Where Temple's bound loses for ¹A₁′, ³E′ and ¹E′ in He₃H⁵⁺ (centred triangle, R = 0.8 bohr)

Two electrons move in the continuum around fixed nuclei: He(1), He(2) and He(3) form an equilateral triangle, at a distance R from H at its centre, where R = 0.8. In atomic units Ĥ = h₁ + h₂ + 1/r₁₂, with h = −∇²/2 − 1/r_H − 2/r_He(1) − 2/r_He(2) − 2/r_He(3). Energies omit the nuclear repulsion, 3·2/0.8 + 3·4/1.386 ≈ 16.16. The point group is D3h, with H at (0, 0, 0), He(1) at (0.80, 0, 0), He(2) at (−0.40, 0.69, 0) and He(3) at (−0.40, −0.69, 0). In each of the sectors ¹A₁′ (totally symmetric), ³E′ (transforming like x) and ¹E′, the levels are E₀ ≤ E₁ ≤ …, with each multiplet counted once. How is a trial function's residual spread over kinetic energy, and what does weighting it gain?

Bounds are rounded outwards (lower ones and ρ down, upper ones up), and gaps and percentages come from the printed numbers. Gaps, w and w·m are rounded up, and shares of ‖r‖² down.

Certified lower bounds on the levels of h include −7.226 (1a₁′), −5.303 (1e′), −3.261 (2a₁′), −2.879 (2e′) and −2.313 (3e′). Their sums bound the levels of Ĥ, as the repulsion is positive. Bazley's projection, 1/r₁₂ ≥ (Q r₁₂ Q)⁻¹ with Q spanned by the pairs of 37 orbitals, restores part of it:

sector | some low configurations without repulsion | Bazley's E₀ ≥ | Bazley's E₁ ≥
¹A₁′ | (1a₁′)² −14.452, (1e′)² −10.606, 1a₁′ 2a₁′ −10.487 | −13.311 | −9.738
³E′ | 1a₁′ 1e′ −12.529, 1a₁′ 2e′ −10.105, 1a₁′ 3e′ −9.539 | −11.746 | −9.456
¹E′ | 1a₁′ 1e′ −12.529, (1e′)² −10.606, 1a₁′ 2e′ −10.105 | −11.402 | −9.762

For a normalized ψ of K symmetrized correlated Gaussians, λ = ⟨Ĥ⟩ is an upper bound and r = (Ĥ − λ)ψ is the residual. If λ < ρ ≤ E₁, then (Ĥ − E₀)(Ĥ − ρ) ≥ 0, which gives Temple's E₀ ≥ λ − ‖r‖²/(ρ − λ). Even with half its kinetic energy, h is certified to stay above −9.2. So with T the electrons' kinetic energy and any s > 0, Ĥ + c ≥ (T + s)/2 for c = 18.4 + s/2. Dividing the product by Ĥ + c discounts the residual's short wavelengths, and gives the weighted bound E₀ ≥ λ − μ(ρ + c)/(ρ − λ) for a certified μ ≥ 2⟨r|(T + s)⁻¹|r⟩. Both norms are rounded up far enough to cover the rounding of λ.

Both norms come from m(t) = ⟨r|exp(−tT)|r⟩, in which kinetic energies above about 1/t are damped: ‖r‖² = m(0), and μ must be at least 2∫exp(−st)m(t)dt over t > 0. That integrand is convex, so trapezoids overestimate it, and any μ ≥ Σ w·m will do. The weight w is exp(−st) times the lengths of the intervals beside t, with 2/s for the unbounded one. Each sector's first table has m for several bases, and that sum for the largest, all rounded up. Its second compares some smaller bases' gaps with their error, estimated by the height δ of their λ above the best one.

¹A₁′ has ρ = −9.738, s = 5 and c = 20.9:

t | m, K = 8 | m, K = 32 | m, K = 128 | w | w·m
0 | 3.28 | 0.754 | 0.151 | 5.00×10⁻⁶ | 7.55×10⁻⁷
5×10⁻⁶ | not computed | not computed | 0.0102 | 2.00×10⁻⁵ | 2.04×10⁻⁷
2×10⁻⁵ | not computed | not computed | 0.00394 | 9.50×10⁻⁵ | 3.75×10⁻⁷
0.0001 | not computed | 0.101 | 0.00112 | 0.000480 | 5.38×10⁻⁷
0.0005 | 0.967 | 0.0365 | 0.000357 | 0.00190 | 6.79×10⁻⁷
0.002 | 0.487 | 0.0133 | 0.000133 | 0.00941 | 1.26×10⁻⁶
0.01 | 0.173 | 0.00324 | 3.39×10⁻⁵ | 0.0457 | 1.55×10⁻⁶
0.05 | 0.0325 | 0.000474 | 4.72×10⁻⁶ | 0.148 | 6.99×10⁻⁷
0.2 | 0.00425 | 5.43×10⁻⁵ | 4.80×10⁻⁷ | 0.203 | 9.75×10⁻⁸

The sum is at most 6.16×10⁻⁶. With μ = 6.16×10⁻⁶ and λ = −13.2634949 the gap is 6.16×10⁻⁶·11.162/3.5254949 ≤ 0.0000196, against Temple's 0.151/3.5254949 ≤ 0.0429. So E₀ ∈ [−13.2635145, −13.2634949].

K | λ | δ | ‖r‖² | μ | Temple gap/δ | weighted gap/δ
2 | −13.142 | 0.121 | 8.89 | 0.225 | 22 | 6.1
4 | −13.226 | 0.0375 | 5.88 | 0.0788 | 45 | 6.7
8 | −13.2537 | 0.00979 | 3.28 | 0.0217 | 95 | 7.0
16 | −13.2615 | 0.00199 | 2.37 | 0.00471 | 338 | 7.5
32 | −13.26329 | 0.000205 | 0.754 | 0.000551 | 1043 | 8.5

³E′ has ρ = −9.456, s = 5 and c = 20.9:

t | m, K = 8 | m, K = 32 | m, K = 128 | w | w·m
0 | 5.28 | 1.34 | 0.216 | 5.00×10⁻⁶ | 1.08×10⁻⁶
5×10⁻⁶ | not computed | not computed | 0.0329 | 2.00×10⁻⁵ | 6.58×10⁻⁷
2×10⁻⁵ | not computed | not computed | 0.0137 | 9.50×10⁻⁵ | 1.31×10⁻⁶
0.0001 | not computed | 0.258 | 0.00389 | 0.000480 | 1.87×10⁻⁶
0.0005 | 1.94 | 0.0885 | 0.00124 | 0.00190 | 2.36×10⁻⁶
0.002 | 0.784 | 0.0302 | 0.000501 | 0.00941 | 4.72×10⁻⁶
0.01 | 0.255 | 0.00842 | 0.000141 | 0.0457 | 6.45×10⁻⁶
0.05 | 0.0533 | 0.00146 | 2.12×10⁻⁵ | 0.148 | 3.14×10⁻⁶
0.2 | 0.00565 | 0.000145 | 2.52×10⁻⁶ | 0.203 | 5.12×10⁻⁷

The sum is at most 2.21×10⁻⁵. With μ = 2.22×10⁻⁵ and λ = −11.733676 the gap is 2.22×10⁻⁵·11.444/2.277676 ≤ 0.000112, against Temple's 0.216/2.277676 ≤ 0.0949. So E₀ ∈ [−11.733788, −11.733676].

K | λ | δ | ‖r‖² | μ | Temple gap/δ | weighted gap/δ
2 | −11.542 | 0.192 | 11.6 | 0.318 | 29 | 9.1
4 | −11.672 | 0.0617 | 8.91 | 0.125 | 65 | 10
8 | −11.716 | 0.0177 | 5.28 | 0.0346 | 132 | 9.9
16 | −11.7301 | 0.00358 | 2.61 | 0.00777 | 321 | 11
32 | −11.73313 | 0.000546 | 1.34 | 0.00135 | 1078 | 12

¹E′ has ρ = −9.762, s = 5 and c = 20.9:

t | m, K = 8 | m, K = 32 | m, K = 128 | w | w·m
0 | 6.46 | 1.71 | 0.302 | 2.00×10⁻⁵ | 6.04×10⁻⁶
2×10⁻⁵ | not computed | not computed | 0.0240 | 0.000100 | 2.40×10⁻⁶
0.0001 | not computed | 0.451 | 0.00681 | 0.000480 | 3.27×10⁻⁶
0.0005 | 3.17 | 0.178 | 0.00242 | 0.00190 | 4.60×10⁻⁶
0.002 | 1.64 | 0.0645 | 0.000953 | 0.00941 | 8.97×10⁻⁶
0.01 | 0.539 | 0.0150 | 0.000271 | 0.0457 | 1.24×10⁻⁵
0.05 | 0.0967 | 0.00278 | 4.16×10⁻⁵ | 0.148 | 6.16×10⁻⁶
0.2 | 0.0121 | 0.000369 | 4.53×10⁻⁶ | 0.203 | 9.20×10⁻⁷

The sum is at most 4.48×10⁻⁵. With μ = 4.48×10⁻⁵ and λ = −11.338381 the gap is 4.48×10⁻⁵·11.138/1.576381 ≤ 0.000317, against Temple's 0.302/1.576381 ≤ 0.192. So E₀ ∈ [−11.338698, −11.338381].

K | λ | δ | ‖r‖² | μ | Temple gap/δ | weighted gap/δ
2 | −11.109 | 0.229 | 11.4 | 0.358 | 37 | 13
4 | −11.218 | 0.120 | 9.61 | 0.215 | 55 | 14
8 | −11.307 | 0.0314 | 6.46 | 0.0663 | 133 | 15
16 | −11.3320 | 0.00638 | 3.04 | 0.0142 | 303 | 16
32 | −11.3373 | 0.00108 | 1.71 | 0.00251 | 1005 | 16

At most 2.72 m(t) of ‖r‖² can lie at kinetic energies T < 1/t, so the rest lies higher. That share is shown for the largest basis, using a lower bound on its ‖r‖². The table also gives the factors by which the error and the two norms fall as K grows, and the enclosure's width relative to the ionization energy (the ion's ground energy, from a separate trial function, less this level's upper bound: −7.225 + 13.263 = 6.038 for ¹A₁′, −7.225 + 11.733 = 4.508 for ³E′, −7.225 + 11.338 = 4.113 for ¹E′).

sector | share of ‖r‖² | K | δ falls by | μ by | ‖r‖² by | width | seconds for the largest basis
¹A₁′ | 1 − 2.72·0.0102/0.150 ≥ 81% at T > 200000 | 8 → 32 | 48 | 39 | 4.4 | 0.00032% | 54
³E′ | 1 − 2.72·0.0137/0.215 ≥ 82% at T > 50000 | 8 → 32 | 32 | 26 | 3.9 | 0.0025% | 56
¹E′ | 1 − 2.72·0.0240/0.301 ≥ 78% at T > 50000 | 8 → 32 | 29 | 26 | 3.8 | 0.0077% | 59